When does a Dirac level dive? Critical couplings of a hollow shell of charge

In the continuum in three dimensions (ħ = c = 1, unit mass), the radial Dirac equations are G′ + κG/r = (1 + E − V)F and F′ − κF/r = (1 − E + V)G. Here V = −ζf, with f = 1/0.031 for r < 0.031 and 1/r beyond. For κ = −1, 1 and −2, bound the ζ at which the lowest level reaches the lower continuum, E = −1. Errors are relative to that ζ.

Bounds are rounded outwards (lower ones down, upper ones up). Errors come from the printed numbers.

At E = −1, eliminating F leaves the form ∫[(G′ + κG/r)²/(ζf) + (2 − ζf)G²] dr, which is positive until the level dives. Completing the square with any y(r) gives ζ ≥ inf L, where L = (2 + y′ − 2κy/r)/((1 + y²)f). Setting the form to zero for a trial G, with averages in G², gives ζ ≤ (1 + √(1 + PK))/P, with P = ⟨f⟩ and K = ⟨(G′/G + κ/r)²/f⟩. From a simple start, and with coefficients from convex optimization, each step adds the term that does best and can be rounded and proved in interval arithmetic, with near ties going to the shorter formula. A few of the others, picked by rank, are compared with it, using unrounded and uncertified optima. The tables give L at a few radii, the lower bound's error, and the time to round and prove it. Errors are measured from the middle of a validated node count's interval.

Take κ = −1.
1. With y = 1, L = (2 + 2/r)/(2f) ≥ 1.03, tightest at r ≈ 0.031.
2. Adding 1/(0.05 + r) removes 68% of the error. That gain would be 91% as large with ln(1 + 100r) and 39% with r/(0.5 + r). With y = 1.6 − 0.08/(0.05 + r), y′ + 2y/r = 3.2/r − 3.2(1 + 10r)/(r(1 + 20r)²) and L ≥ 1.21, tightest at r ≈ 0.031 and 0.22.
3. Adding r e^(−100r) removes 38% of the error. That gain would be 67% as large with r/(0.0001 + r²) and 2.7% with r/(0.005 + r). With y = 1.4 − 0.063/(0.05 + r) − 55r e^(−100r), y′ + 2y/r = 2.8/r − 2.52(1 + 10r)/(r(1 + 20r)²) + 55(100r − 3)e^(−100r) and L ≥ 1.242, tightest at r ≈ 0.031 and 0.14.
4. Adding √r removes 45% of the error. That gain would be 99% as large with ln(1 + 5r) and 59% with r/√(0.0025 + r²). With y = 0.86 − 0.034/(0.05 + r) − 72r e^(−100r) + 1.25√r, y′ + 2y/r = 1.72/r − 1.36(1 + 10r)/(r(1 + 20r)²) + 72(100r − 3)e^(−100r) + 3.125/√r and L ≥ 1.266, tightest at r ≈ 0.031 and 0.29.
A node count gives 1.2950 < ζ < 1.2951.
step | L(0.01) | L(0.038) | L(0.095) | L(0.26) | L(0.8) | error | time
1 | 3.13 | 1.04 | 1.09 | 1.26 | 1.80 | 20% | 10 ms
2 | 2.245 | 1.252 | 1.262 | 1.221 | 1.438 | 6.6% | 40 ms
3 | 1.488 | 1.273 | 1.247 | 1.268 | 1.567 | 4.1% | 70 ms
4 | 1.465 | 1.292 | 1.267 | 1.267 | 1.277 | 2.2% | 0.1 s
G = r e^(−12r) has P ≈ 11.2262 and K = ⟨12²/f⟩ ≈ 18.0496, so ζ ≤ 1.361 (5.1%). G = r² e^(−14r^(1/3)) has P ≈ 9.40196 and K = ⟨(1/r − 14/(3r^(2/3)))²/f⟩ ≈ 13.4886, so ζ ≤ 1.309 (1.1%).

Take κ = 1.
1. With y = −1, L = (2 + 2/r)/(2f) ≥ 1.03, tightest at r ≈ 0.031.
2. Adding 1/r removes 63% of the error. That gain would be 98% as large with r/(0.000025 + r²). With y = −0.3 − 0.04/r, y′ − 2y/r = 0.6/r + 0.12/r² and L ≥ 1.27, tightest at r ≈ 0.031 and 0.18.
3. Adding r e^(−50r) removes 54% of the error. That gain would be 85% as large with r/(0.01 + r²). With y = −0.12 − 0.068/r + 88r e^(−50r), y′ − 2y/r = 0.24/r + 0.204/r² − 88(1 + 50r)e^(−50r) and L ≥ 1.347, tightest at r ≈ 0.031, 0.075 and 0.26.
A node count gives 1.4130 < ζ < 1.4131.
step | L(0.01) | L(0.034) | L(0.075) | L(0.19) | L(0.7) | error | time
1 | 3.13 | 1.03 | 1.07 | 1.19 | 1.70 | 27% | 7 ms
2 | 2.01 | 1.32 | 1.39 | 1.28 | 1.93 | 10% | 30 ms
3 | 1.473 | 1.390 | 1.349 | 1.369 | 1.844 | 4.7% | 70 ms
G = r² e^(−19r) has P ≈ 9.42889 and K = ⟨(3/r − 19)²/f⟩ ≈ 19.9244, so ζ ≤ 1.57 (11%). G = r³ e^(−18r^(1/3)) has P ≈ 6.75003 and K = ⟨(4/r − 6/r^(2/3))²/f⟩ ≈ 11.0922, so ζ ≤ 1.439 (1.8%).

Take κ = −2.
1. With y = 1, L = (2 + 4/r)/(2f) ≥ 2.03, tightest at r ≈ 0.031.
2. Adding r/(0.0001 + r²) removes 73% of the error. That gain would be 87% as large with 1/(0.02 + r). With y = 1.23 − 0.0209r/(0.0001 + r²), y′ + 4y/r = 4.92/r − 1045(1 + 6000r²)/(1 + 10000r²)² and L ≥ 2.19, tightest at r ≈ 0.031 and 0.13.
3. Adding r e^(−10r) removes 35% of the error. That gain would be 98% as large with r/(0.01 + r²). With y = 1.54 − 0.0256r/(0.0001 + r²) − 6.8r e^(−10r), y′ + 4y/r = 6.16/r − 1280(1 + 6000r²)/(1 + 10000r²)² + (68r − 34)e^(−10r) and L ≥ 2.211, tightest at r ≈ 0.031, 0.084 and 0.40.
A node count gives 2.2503 < ζ < 2.2504.
step | L(0.02) | L(0.044) | L(0.094) | L(0.22) | L(0.6) | error | time
1 | 3.13 | 2.04 | 2.09 | 2.22 | 2.60 | 9.8% | 7 ms
2 | 2.841 | 2.247 | 2.199 | 2.218 | 2.477 | 2.7% | 80 ms
3 | 2.909 | 2.242 | 2.213 | 2.241 | 2.255 | 1.7% | 0.1 s
G = r² e^(−26r) has P ≈ 12.7393 and K = ⟨26²/f⟩ ≈ 65.1037, so ζ ≤ 2.341 (4.0%). G = r³ e^(−20r^(1/3)) has P ≈ 9.12733 and K = ⟨(1/r − 20/(3r^(2/3)))²/f⟩ ≈ 42.3121, so ζ ≤ 2.266 (0.70%).

The local and trial bounds alone prove that κ = −1 dives before κ = 1, and prove that κ = 1 dives before κ = −2. With ζ = Z/137, they put the critical charge for κ = −1 between 173.4 and 179.4.